The one-dimensional soft-Coulomb model of [He–He–H–He]³⁺

Four electrons on a continuous line repel by w(r) = 1/√(r² + 1), in atomic units. Fixed nuclei of charges 2, 2, 1 and 2 at x = −2.25, −0.75, 0.75 and 2.25 attract each with v(x) = −2/√((x + 2.25)² + 1) − 2/√((x + 0.75)² + 1) − 1/√((x − 0.75)² + 1) − 2/√((x − 2.25)² + 1). E is the lowest singlet, and E′ the second singlet. Nuclear repulsion is not included.

Bounds, including those on v and orbital energies, are rounded outwards (lower ones down, upper ones up). Gaps come from the printed numbers.

Cutting the line at ±9 with Neumann conditions can only lower E, and v ≥ −0.813 outside. With one, two, three or four electrons out there, their repulsion dropped and the rest bounded as below, the energy is at least −9.739 − 0.813 = −10.552, −7.214 − 2 × 0.813 = −8.840, −3.940 − 3 × 0.813 = −6.379 or −4 × 0.813 = −3.252. So a lower bound for |x| < 9 holds on the whole line, up to −10.552.

At the nuclei, v(−2.25) = −2 − 2/√3.25 − 1/√10 − 2/√21.25 = −3.859, v(−0.75) = −2/√3.25 − 2 − 1/√3.25 − 2/√10 = −4.297, v(0.75) = −2/√10 − 2/√3.25 − 1 − 2/√3.25 = −3.851 and v(2.25) = −2/√21.25 − 2/√10 − 1/√3.25 − 2 = −3.621. Inside the cuts, orbitals 1 to 4 have energies of at least −3.940, −3.439, −2.962, −2.398. Dropping w gives E ≥ −2 × 3.940 − 2 × 3.439 = −14.758.

A preliminary trial state gives E ≤ −11.71. Bazley's inequality w ≥ P[P(w + c)⁻¹P]⁻¹P − c holds for any projection P and shift c > 0. If P keeps the orbital products with energy under the cutoff −11.71 + 6c, all others stay at or above −11.71, and a finite matrix gives the bound. Projected singly, the pairs in the orbitals (1,1,2,2), even or odd under exchange, would trade means for harmonic means:
pair | number | ⟨w⟩ | 1/⟨1/(w + 0.1)⟩ − 0.1
(1,1) even | 1 | 0.715 | 0.647
(1,2) odd | 3 | 0.548 − 0.112 ≈ 0.436 | 0.395
(1,2) even | 1 | 0.548 + 0.112 ≈ 0.660 | 0.576
(2,2) even | 1 | 0.576 | 0.461
First order is about −14.758 + 0.715 + 3 × 0.436 + 0.660 + 0.576 ≈ −11.499. The cutoff −11.11 keeps 72 singlets and gives −11.726. The best trial state's main configurations in the first eight orbitals have these uncertified weights.
orbitals | energy | in that matrix's lowest state | in the best trial state
(1,1,2,2) | −2 × 3.940 − 2 × 3.439 = −14.758 | 0.8043 | 0.8010
(1,2,2,3) | −3.940 − 2 × 3.439 − 2.962 = −13.780 | 0.0735 | 0.0736
(1,1,2,4) | −2 × 3.940 − 3.439 − 2.398 = −13.717 | 0.0712 | 0.0725
(1,1,2,3) | −2 × 3.940 − 3.439 − 2.962 = −14.281 | 0.0333 | 0.0335
(1,1,3,3) | −2 × 3.940 − 2 × 2.962 = −13.804 | 0.0091 | 0.0094
(1,2,3,3) | −3.940 − 3.439 − 2 × 2.962 = −13.303 | 0.0018 | 0.0019
(1,2,2,4) | −3.940 − 2 × 3.439 − 2.398 = −13.216 | 0.0010 | 0.0011
all others | – | 0.0058 | 0.0070

Rayleigh–Ritz with walls at ±9 gives upper bounds, and gaps are relative to w's effect, 3.04.
c | cutoff | Neumann states | lower | upper | gap | time
0.1 | −11.11 | 72 | −11.726 | −11.713 | 0.43% | 0.10 s
0.3 | −9.91 | 188 | −11.7186 | −11.7148 | 0.13% | 0.15 s
0.7 | −7.51 | 856 | −11.71607 | −11.71530 | 0.025% | 0.95 s
So −11.71607 ≤ E ≤ −11.71530. Removing electrons in turn (the least spin is lowest, by Lieb–Mattis) leaves [He–He–H–He]⁴⁺ in [−9.73834, −9.73819], costing 1.97696 to 1.97788, then [He–He–H–He]⁵⁺ in [−7.21394, −7.21393], costing 2.52425 to 2.52441, then [He–He–H–He]⁶⁺ in [−3.93977, −3.93976], costing 3.27416 to 3.27418.

The same method encloses the other state.
state | bound without w (inside the cuts) | main orbitals and weight | lower | upper | minus E
second singlet | −14.281 | (1,1,2,3), 68% | −11.20345 | −11.20261 | [0.51185, 0.51346]

Moving the four nuclei gives:
spacings | nuclear repulsion | that plus E | E′ − E
0.5, 0.5, 0.5 | 8w(0.5) + 6w(1) + 4w(1.5) = 13.6169 | [−1.3537, −1.3515] | [0.8813, 0.8854]
1, 1, 1 | 8w(1) + 6w(2) + 4w(3) = 9.6050 | [−3.6809, −3.6796] | [0.7309, 0.7348]
1.5, 1.5, 1.5 | 8w(1.5) + 6w(3) + 4w(4.5) = 7.202689997 | [−4.51339, −4.51261] | [0.51185, 0.51346]
2, 2, 2 | 8w(2) + 6w(4) + 4w(6) = 5.6905 | [−4.7771, −4.7743] | [0.3126, 0.3191]
3, 3, 3 | 8w(3) + 6w(6) + 4w(9) = 3.9579 | [−4.8400, −4.8369] | [0.1007, 0.1079]
The total falls at each step outwards.